The lowest band of a two-dimensional electron in a reversing magnetic field

H = −∂²/∂x² + (−i∂/∂y − A(x))² acts in the continuum plane. The field B = A′ is −1 for x < 0, −2 for 0 < x < 1.5 and 1 for x > 1.5, and A(0) = 0. Enclose E, the bottom of the spectrum.

Bounds are rounded outwards (lower ones down, upper ones up), and the least values of G and the parabolas' minima are rounded down. Gaps come from the printed numbers.

Here A = −x, −2x and x − 4.5 in turn. For ψ = e^(iky)f(x), the potential for f is (A − k)², with lowest level E(k). The commutator of the two velocities gives H ≥ −B ≥ −1. Dropping the field altogether gives 0.

From above, take f = 9 + 16x − 4x² on −0.5 < x < 4.5, and 0 elsewhere.
x | ∫f² | ∫f′² | ∫Af² | ∫A²f²
−0.5 to 0 | 214/15 | 488/3 | 221/120 | 79/210
0 to 1.5 | 2574/5 | 168 | −19359/20 | 74358/35
1.5 to 4.5 | 5688/5 | 336 | −2268 | 34992/7
The best k is ⟨A⟩ ≈ −1.94047, with energy 0.4000 + 4.2742 − 3.7654, so E ≤ 0.909.

At k = −2.1, for any continuous F, expanding ∫(f′ + Ff)² ≥ 0 bounds E(k) by the least of G = F′ − F² + (A + 2.1)².
x | F | G | least
below 0 | −2.14 + 0.9x | 0.7304 − 0.348x + 0.19x² | 0.730
0 to 0.25 | −2.14 + 1.36x | 1.1904 − 2.5792x + 2.1504x² | 0.680
0.25 to 0.5 | −2.18 + 1.52x | 1.1776 − 1.7728x + 1.6896x² | 0.713
0.5 to 0.75 | −2.16 + 1.48x | 1.2244 − 2.0064x + 1.8096x² | 0.668
0.75 to 1 | −2.1 + 1.4x | 1.4 − 2.52x + 2.04x² | 0.657
1 to 1.25 | −1.86 + 1.16x | 2.1104 − 4.0848x + 2.6544x² | 0.680
1.25 to 1.5 | −1.26 + 0.68x | 3.5024 − 6.6864x + 3.5376x² | 0.671
1.5 to 1.75 | −0.66 + 0.28x | 5.6044 − 4.4304x + 0.9216x² | 0.673
1.75 to 2 | −1.08 + 0.52x | 5.1136 − 3.6768x + 0.7296x² | 0.678
2 to 2.25 | −1.4 + 0.68x | 4.48 − 2.896x + 0.5376x² | 0.685
2.25 to 2.5 | −1.58 + 0.76x | 4.0236 − 2.3984x + 0.4224x² | 0.667
2.5 to 2.75 | −1.68 + 0.8x | 3.7376 − 2.112x + 0.36x² | 0.652
2.75 to 3 | −1.79 + 0.84x | 3.3959 − 1.7928x + 0.2944x² | 0.667
3 to 3.25 | −1.79 + 0.84x | 3.3959 − 1.7928x + 0.2944x² | 0.666
3.25 to 3.5 | −1.79 + 0.84x | 3.3959 − 1.7928x + 0.2944x² | 0.678
above 3.5 | −2 + 0.9x | 2.66 − 1.2x + 0.19x² | 0.787
So E(−2.1) ≥ 0.652, against an uncertified estimate of 0.781.

Outside −5.5 ≤ k ≤ 2.5, |A − k| ≥ 2.5 for 0 ≤ x ≤ 1.5. Any zero of A − k then has 2.5 magnetic lengths of uniform field on each side. Cut out with Neumann ends, that oscillator starts above 0.98|B|, and the potential is higher everywhere else, so E(k) ≥ 0.98. In between, E(k) − k² is a minimum of functions linear in k, so it's concave and lies above its chords. Fine step potentials bound E(k) at each node:
k | E(k) ≥ | parabola below E back to the last node (rounded) | its minimum
−5.5 | 10.258 | – | –
−2.7 | 1.032 | k² + 4.9050k + 6.9855 | 1.032 at −2.7
−2.2 | 0.790 | k² + 4.4160k + 5.6652 | 0.789 at −2.21
−2.08 | 0.780 | k² + 4.1967k + 5.1827 | 0.779 at −2.10
−2 | 0.781 | k² + 4.0925k + 4.9660 | 0.778 at −2.046
−1.9 | 0.791 | k² + 4.0000k + 4.7810 | 0.781 at −2
−1.6 | 0.856 | k² + 3.7167k + 4.2427 | 0.789 at −1.86
−1 | 0.978 | k² + 2.8033k + 2.7813 | 0.816 at −1.40
−0.2 | 0.999 | k² + 1.2263k + 1.2043 | 0.828 at −0.61
0.7 | 0.999 | k² − 0.5000k + 0.8590 | 0.796 at 0.25
1.6 | 0.999 | k² − 2.3000k + 2.1190 | 0.796 at 1.15
2.5 | 0.999 | k² − 4.1000k + 4.9990 | 0.796 at 2.05
The weakest stretch, −2.08 to −2, gives E ≥ 0.778.

Finite elements at k = −2.057 give E ≤ 0.77992. Adding nodes where the bound is weakest, with each E(k) bounded to five places:
nodes | weakest k | lower | gap/max abs(B) | seconds
2 | −0.92 | −11 | 5.9 | 0.8
4 | −2.22 | −0.6 | 0.69 | 1
7 | −1.60 | 0.62 | 0.080 | 2
11 | −2.08 | 0.7754 | 0.0023 | 4
14 | −2.04 | 0.77975 | 8.5e-5 | 5
With 14 nodes, the parabolas stay above the unrounded upper bound outside [−2.2, −2], so any minimizing k lies there.

At k = −2.057, ⟨x⟩ ≈ 2.09, ⟨(A − k)²⟩ ≈ 0.395 and E″ ≈ 0.99, and the regions hold 0.0031, 0.2445 and 0.7524 of the state (uncertified). The band dips at least 0.220 below the bulk Landau level 1.